Energy bounds for the spin-½ transverse-field Ising chain with Thue–Morse bonds

An infinite chain has spins Sₙ of length ½ (ħ = 1). A bond of type A adds −0.5 SˣₙSˣₙ₊₁ to H, and one of type B adds −SˣₙSˣₙ₊₁. Each site adds −0.75 Sᶻₙ. The letters are those of the infinite word that A → AB, B → BA generates. Bound the ground-state energy per site, e.

Bounds are rounded outwards (lower ones down, upper ones up). Gaps come from the printed bounds.

The word begins ABBABAABBAABABBABAABABBA. The letter counts transform by [[1, 1], [1, 1]], with leading eigenvalue 2, so A and B have frequencies 1/2 and 1/2. Counting longer words in the substituted ones gives theirs likewise. Share each term equally among the windows of three spins that hold it. H is the sum of the windows' operators, so e is at least the mean of their lowest levels.

bonds | frequency | operator | lowest level
AA | 1/6 | −0.25 Sˣ₁Sˣ₂ − 0.25 Sˣ₂Sˣ₃ − 0.25 Sᶻ₁ − 0.25 Sᶻ₂ − 0.25 Sᶻ₃ | −0.3906
AB | 1/3 | −0.25 Sˣ₁Sˣ₂ − 0.5 Sˣ₂Sˣ₃ − 0.25 Sᶻ₁ − 0.25 Sᶻ₂ − 0.25 Sᶻ₃ | −0.4130
BA | 1/3 | −0.5 Sˣ₁Sˣ₂ − 0.25 Sˣ₂Sˣ₃ − 0.25 Sᶻ₁ − 0.25 Sᶻ₂ − 0.25 Sᶻ₃ | −0.4130
BB | 1/6 | −0.5 Sˣ₁Sˣ₂ − 0.5 Sˣ₂Sˣ₃ − 0.25 Sᶻ₁ − 0.25 Sᶻ₂ − 0.25 Sᶻ₃ | −0.4367

So e ≥ −0.4133.

On four spins equal shares give −0.4095. Shares may depend on the word, if they still add up along the chain. These optimized and rounded ones do better:

bonds | frequency | operator | lowest level
AAB | 1/6 | −0.12 Sˣ₁Sˣ₂ − 0.22 Sˣ₂Sˣ₃ − 0.18 Sˣ₃Sˣ₄ − 0.36 Sᶻ₂ − 0.24 Sᶻ₃ − 0.03 Sᶻ₄ | −0.3305
ABA | 1/6 | −0.16 Sˣ₁Sˣ₂ − 0.64 Sˣ₂Sˣ₃ − 0.16 Sˣ₃Sˣ₄ − 0.02 Sᶻ₁ − 0.48 Sᶻ₂ − 0.46 Sᶻ₃ − 0.01 Sᶻ₄ | −0.5196
ABB | 1/6 | −0.16 Sˣ₁Sˣ₂ − 0.54 Sˣ₂Sˣ₃ − 0.28 Sˣ₃Sˣ₄ − 0.02 Sᶻ₁ − 0.44 Sᶻ₂ − 0.34 Sᶻ₃ − 0.07 Sᶻ₄ | −0.4752
BAA | 1/6 | −0.18 Sˣ₁Sˣ₂ − 0.22 Sˣ₂Sˣ₃ − 0.12 Sˣ₃Sˣ₄ − 0.02 Sᶻ₁ − 0.26 Sᶻ₂ − 0.36 Sᶻ₃ − 0.01 Sᶻ₄ | −0.3399
BAB | 1/6 | −0.18 Sˣ₁Sˣ₂ − 0.18 Sˣ₂Sˣ₃ − 0.18 Sˣ₃Sˣ₄ − 0.02 Sᶻ₁ − 0.24 Sᶻ₂ − 0.24 Sᶻ₃ − 0.03 Sᶻ₄ | −0.2851
BBA | 1/6 | −0.28 Sˣ₁Sˣ₂ − 0.54 Sˣ₂Sˣ₃ − 0.16 Sˣ₃Sˣ₄ − 0.06 Sᶻ₁ − 0.36 Sᶻ₂ − 0.42 Sᶻ₃ − 0.01 Sᶻ₄ | −0.4655

So e ≥ −0.4027.

From above, cut the chain into blocks in symmetrized ground states, so that cut bonds average to zero. For example, open blocks have ground energies −0.760 for A, −0.791 for B, −1.562 for AAB, −1.562 for ABA, −1.594 for ABB and −1.593 for BAB. Optimized cuts give e ≤ −0.389 for blocks of up to 2 spins, −0.3974 for 4, −0.3991 for 6, −0.3995 for 8, −0.3999 for 10, −0.4002 for 12 and −0.4003 for 14. With up to six, the main blocks are BBABA (31% of the spins), BABBA (19%) and BBAAB (12%). After 10 substitutions A and B become blocks of 1024 and 1024 spins that tile the chain with the frequencies of A and B. On them, matrix-product states of bond dimension 16 have energies of at most −410.84 and −410.80, so the mean energy over the mean length gives e ≤ −0.40119.

In the optimized lower bounds below, each window may pass to the next any operator on their common spins, which can beat the shares printed above. A gap is the distance to −0.40119, as a fraction of |e| ≈ 0.40119.

spins | words | equal shares | gap | optimized | gap | time
3 | 4 | −0.4133 | 3.0% | −0.4062 | 1.2% | 0.1 s
4 | 6 | −0.4095 | 2.1% | −0.4026 | 0.35% | 0.3 s
5 | 10 | −0.4075 | 1.6% | −0.40163 | 0.11% | 0.7 s
6 | 12 | −0.4063 | 1.3% | −0.40138 | 0.047% | 5 s

Hence −0.40138 ≤ e ≤ −0.40119. The lower bound comes from the optimized windows of six spins in this table, by a separate certificate that is not printed.